Barta bounds for the 2pσ level of He⁺ beside an antiproton at R = 10

An electron in ℝ³ has H = −½Δ − 2/r_A + 1/r_B in atomic units, with A and B fixed 10 apart. With ξ = (r_A+r_B)/10 and η = (r_B−r_A)/10, 2pσ is f(ξ)g(η), where f has no node and g has one node. We enclose its energy E without any integral.

Bounds are rounded outwards (lower ones down, upper ones up). Gaps come from the printed bounds.

For E = −(1/50)p², 2r_Ar_B(H−E) acts on fg as the sum of
X = −(ξ²−1)∂² − 2ξ∂ + p²(ξ²−1) − 10ξ and Y = −(1−η²)∂² + 2η∂ + p²(1−η²) − 30η.
X's lowest eigenvalue α and Y's second β grow with p and cancel at 2pσ, so α + β ≥ 0 at some p proves E ≥ −(1/50)p². Barta's inequality, applied between the nodes, keeps them within the ranges of Xf/f and Yg/g for trial functions with the right numbers of nodes. These ratios have poles unless Xf and Yg vanish at the nodes.

From below, take p = 4.39, t = (ξ−1)/(ξ+1) in [0,1), and f = (ξ+1)^(0.139) e^(−4.39ξ)h(t). Then Xf/f has the term (8.78×1.139 − 10)ξ ≥ 0.00042, and the rest is −1.3594 − 0.0193t − [t(1−t)²h″ + (1 − 19.282t + 0.722t²)h′]/h. Put h = exp(∫v dt) with v = 0.001. That makes the rest
−1.3604 − (4×10⁻⁵)t − 0.0007t² − (1×10⁻⁶)t³,
which runs from −1.3604 at t = 0 to −1.3612 at 1. Adding the ξ term's 0.00042, α ≥ −1.361.
Put g = (η−0.9062)exp(∫v dη) with v = ℓ + (η−0.9062)(−0.5501 + 0.359η − 0.1234η²), where ℓ ≈ 5.0682 has the least degree that makes Yg vanish at 0.9062. Then Yg/g = 19.2721 − 30η − 19.2721η² − (1−η²)(30.1126 − 8.8048η + 5.6380η² − 2.1982η³ + 0.4377η⁴ − 0.1162η⁵ + 0.0152η⁶) + 2η(5.5667 − 0.8754η + 0.4708η² − 0.1234η³) − (−12.2858 − 9.4184η + 0.8534η² − 0.718η³ + 0.2468η⁴), the last bracket coming from differentiating the factor (η−0.9062). That is
1.4453 − 0.6434η + 2.5982η² − 4.9469η³ + 4.7067η⁴ − 2.0820η⁵ + 0.4225η⁶ − 0.1162η⁷ + 0.0152η⁸,
whose turning and end values are 16.9765 at η = −1, 1.3858 at 0.28, 1.3998 at 0.97 and 1.3993 at 1. So β ≥ 1.385, α + β ≥ 0.024, and E ≥ −(1/50)(4.39)² ≥ −0.38545. Here and below, coefficients are shown rounded, but each step and value uses the exact ones.

From above, take p = 4.368, and f = (ξ+1)^(0.144) e^(−4.368ξ)h(t). Then Xf/f has the term (8.736×1.144 − 10)ξ ≤ −0.006016, and the rest is −1.4020 − 0.0207t − [t(1−t)²h″ + (1 − 19.184t + 0.712t²)h′]/h. Put h = exp(∫v dt) with v = 0.001. That makes the rest
−1.4030 − 0.0016t − 0.0007t² − (1×10⁻⁶)t³,
which runs from −1.4030 at t = 0 to −1.4052 at 1. Adding the ξ term's −0.006016, α ≤ −1.409.
Put g = (η−0.906)exp(∫v dη) with v = ℓ + (η−0.906)(−1.301 + 2.319η − 1.505η²), where ℓ ≈ 5.0568 has the least degree that makes Yg vanish at 0.906. Then Yg/g = 19.0794 − 30η − 19.0794η² − (1−η²)(35.4798 − 35.0616η + 52.9837η² − 43.8250η³ + 23.8011η⁴ − 11.0844η⁵ + 2.2650η⁶) + 2η(6.2355 − 3.4020η + 3.6825η² − 1.505η³) − (−13.7650 − 5.4756η − 0.408η² − 4.638η³ + 3.01η⁴)
= −2.6354 + 23.0083η − 42.9794η² + 20.7664η³ + 23.1626η⁴ − 32.7406η⁵ + 21.5361η⁶ − 11.0844η⁷ + 2.2650η⁸,
whose turning and end values are 1.3992 at η = −1, −32.3985 at −0.72, 1.4034 at 0.49, 1.3428 at 0.72, 1.3801 at 0.90 and 1.2987 at 1. So β ≤ 1.404, α + β ≤ −0.005, and E ≤ −(1/50)(4.368)² ≤ −0.3815.

At p = 4.39, α's floor −1.361 becomes −1.379 without the coefficient 0.001. At p = 4.39, β's floor 1.385 becomes −9.77 with the node 0.9062 at 0.8562, −94.86 with the node 0.9062 at 0.9562, 0.91 without the coefficient −0.5501, 0.84 without the coefficient 0.359 and 1.33 without the coefficient −0.1234. Without (ξ+1)^(0.139), Xf/f would fall like −1.22ξ and give no bound.

Tuning p, the nodes and the polynomials in the two exponents, of the listed degrees in t and η, gives these bounds on E. It starts from a fit to the finite-difference results below. The slack is how far the floors lie under α and β at the true p.
degrees | lower | upper | gap/(−E) | slack under α, β | time
0, 1 | −0.394 | none | – | 0.02, 0.3 | 60 ms
0, 2 | −0.387 | −0.277 | 29% | 0.02, 0.04 | 60 ms
1, 3 | −0.385 | −0.371 | 3.6% | 4×10⁻⁵, 0.008 | 0.1 s
1, 4 | −0.3846 | −0.3821 | 0.65% | 4×10⁻⁵, 0.001 | 0.1 s
2, 5 | −0.38451 | −0.38409 | 0.11% | <10⁻⁶, 0.0004 | 0.1 s
3, 7 | −0.384492 | −0.384436 | 0.015% | <10⁻⁶, 4×10⁻⁵ | 0.2 s
4, 9 | −0.384494 | −0.384480 | 0.0036% | <10⁻⁶, 0.0002 | 0.3 s

Finite differences, uncertified, give E ≈ −0.384489 and α = −β ≈ −1.372, with g vanishing at η ≈ 0.906.